Classical spins with off-diagonal and pseudo-dipolar terms on the pyrochlore lattice, with J₁, Γ₁, P₂ and J₃

The infinite pyrochlore lattice has sites (0,0,0), (1,1,0), (1,0,1), (0,1,1), repeated with periods (2,2,0), (2,0,2) and (0,2,2), with metric R² = x² + y² + z². Each site has a classical unit vector S in three dimensions, and each pair of class 1 has the energy J₁ S·S′ − Γ₁ n_αn_β(S_αS′_β + S_βS′_α), each pair of class 2 has the energy P₂(n·S)(n·S′) and each pair of class 3 has the energy J₃ S·S′. For the separation (x, y, z) from S to S′, n is the shortest integer vector along it, and α, β are the axes on which n is not zero.

class | R² | example | pairs per site
1 | 2 | (0,0,0) to (1,1,0) | 3
2 | 6 | (0,0,0) to (2,−1,1) | 6
3 | 8 | (0,0,0) to (−2,2,0), no site at its midpoint | 3

Bound the ground-state energy per site, E₀, for (J₁, Γ₁, P₂, J₃) = (2, −5, 1, 2), (2, 5, −1, −1), (−4, −4, −2, −1) and (−2, 3, −1, 2).

Decimal bounds are rounded outwards (lower ones down, upper ones up). Gaps come from the printed bounds.

The Luttinger–Tisza method relaxes |S| = 1 on every site to ⟨|S|²⟩ = 1 on average. The energy is then a quadratic form in Fourier modes, so E₀ ≥ min λ(k), where λ is the lowest eigenvalue of Λ = ½ Σ M e^(ik·r), summed over the separations r from one sublattice to another, with M the matrix of a bond S·MS′. Here k·r = ux + vy + wz, and the sublattices are those of (0,0,0), (0,1,1), (1,0,1) and (1,1,0). The entries of Λ are too long to list.

Symmetric points of the zone, with some exact eigenvalues, are:
k₁ = (0°, 0°, 0°): 3J₃ − J₁ − Γ₁ − 10P₂ (×3), 2P₂ + 3J₃ − J₁ − Γ₁ (×2), 2Γ₁ + 8P₂ + 3J₃ − J₁, and six more
k₂ = (90°, 0°, 0°): J₁ − 8P₂ − J₃ (×2), J₁ + Γ₁ − 4P₂ − J₃ (×2), J₁ − Γ₁ − J₃ (×2), Γ₁ − J₁ − J₃ (×2), 4P₂ − J₁ − Γ₁ − J₃ (×2), 8P₂ − J₁ − J₃ (×2)
k₃ = (90°, 45°, 0°)
k₄ = (45°, 45°, 45°): −J₁ − Γ₁ − 8P₂ − J₃, 3J₃ (×3), and eight more

For (2, −5, 1, 2), the largest singular value of M is 7 in class 1, 6 in class 2 and 2 in class 3, so term by term E₀ ≥ −3·7 − 6·6 − 3·2 = −63.
In floating point, λ = −7.5702, −9, −16.0115, −15.3723 at the symmetric points. The least found is −17.7546, at k = (62°, 62°, 0°). A grid of N steps along each reciprocal period misses at most B(2π/N)²/8, where B sums bounds on Λ's second derivatives in those phases. With B = 237/4, the grids N = 8, 64, 8192 (refined only where needed, in interval arithmetic) have the least λ = −17.3597, −17.7543, −17.75457, and so prove E₀ ≥ −22.0, −17.826, −17.7546, in 30 s. The eigenvector there would need |S|² = (0.91, 1.09, 1.09, 0.91) on the sublattices.
Noncoplanar spins, optimized in the 16-site cell with periods (4,0,0), (0,4,0), (2,2,4) (directions not listed), have energies per site, coupling by coupling, of (1.6931, −4.5884, −11.1162, −2) and E ≤ −16.0115. So −17.7546 ≤ E₀ ≤ −16.0115. Relative to the size of the upper bound, the gaps were 293% (terms) and 11% (Luttinger–Tisza).

For (2, 5, −1, −1), the largest singular value of M is 7 in class 1, 6 in class 2 and 1 in class 3, so term by term E₀ ≥ −3·7 − 6·6 − 3·1 = −60.
Here λ = −12, −10, −7.8707, −9.7156 at the symmetric points. The least found is −49/4, at k = (41.4°, 0°, 0°). With B = 213/4, the grids N = 8, 64, 8192 have the least λ = −12.2426, −12.2497, −49/4, and so prove E₀ ≥ −16.4, −12.314, −12.2501, in 30 s. The eigenvector there is linearly polarized.
Noncoplanar spins, optimized in the 16-site cell with periods (2,2,0), (2,−2,0), (0,0,8) (directions not listed), have energies (−1.9994, −4.9978, −2.1085, −2.9002) and E ≤ −12.0059. So −12.2501 ≤ E₀ ≤ −12.0059. The gaps were 400% (terms) and 2.0% (Luttinger–Tisza).

For (−4, −4, −2, −1), the largest singular value of M is 8 in class 1, 12 in class 2 and 1 in class 3, so term by term E₀ ≥ −3·8 − 6·12 − 3·1 = −99.
Here λ = −41.5330, −11, −14.7702, −19.8583 at the symmetric points. The least found is −41.5330, at k₁. With B = 96, the grids N = 8, 64, 8192 each have the least λ = −41.5330, and so prove E₀ ≥ −49.0, −41.65, −41.5331, in 2 s.
Noncoplanar spins with periods (2,2,0), (2,0,2), (0,2,2), pointing along [−1952,309,309] at (0,0,0); [−1952,309,−309] at (1,1,0); [−1952,−309,309] at (1,0,1); [−1952,−309,−309] at (0,1,1), have energies (−11.23639, −2.60281, −24.69379, −3) and E ≤ −41.5329. So −41.5331 ≤ E₀ ≤ −41.5329. The gaps were 138% (terms) and 0.00048% (Luttinger–Tisza, all from the grid and rounding).

For (−2, 3, −1, 2), the largest singular value of M is 5 in class 1, 6 in class 2 and 2 in class 3, so term by term E₀ ≥ −3·5 − 6·6 − 3·2 = −57.
Here λ = −12.0688, −8, −9.9606, −13.3809 at the symmetric points. The least found is −13.4607, at k = (39.7°, 39.7°, 0°). With B = 231/4, the grids N = 8, 64, 8192 have the least λ = −13.3809, −13.46044, −13.46067, and so prove E₀ ≥ −17.9, −13.531, −13.4607, in 100 s. The eigenvector there would need |S|² = (0.74, 1.26, 1.26, 0.74) on the sublattices.
Noncoplanar spins, optimized in the 32-site cell with periods (4,4,0), (4,0,4), (0,4,4) (directions not listed), have energies (−3.9443, −1.9581, −5.2793, −1.9993) and E ≤ −13.1810. So −13.4607 ≤ E₀ ≤ −13.1810. The gaps were 332% (terms) and 2.1% (Luttinger–Tisza).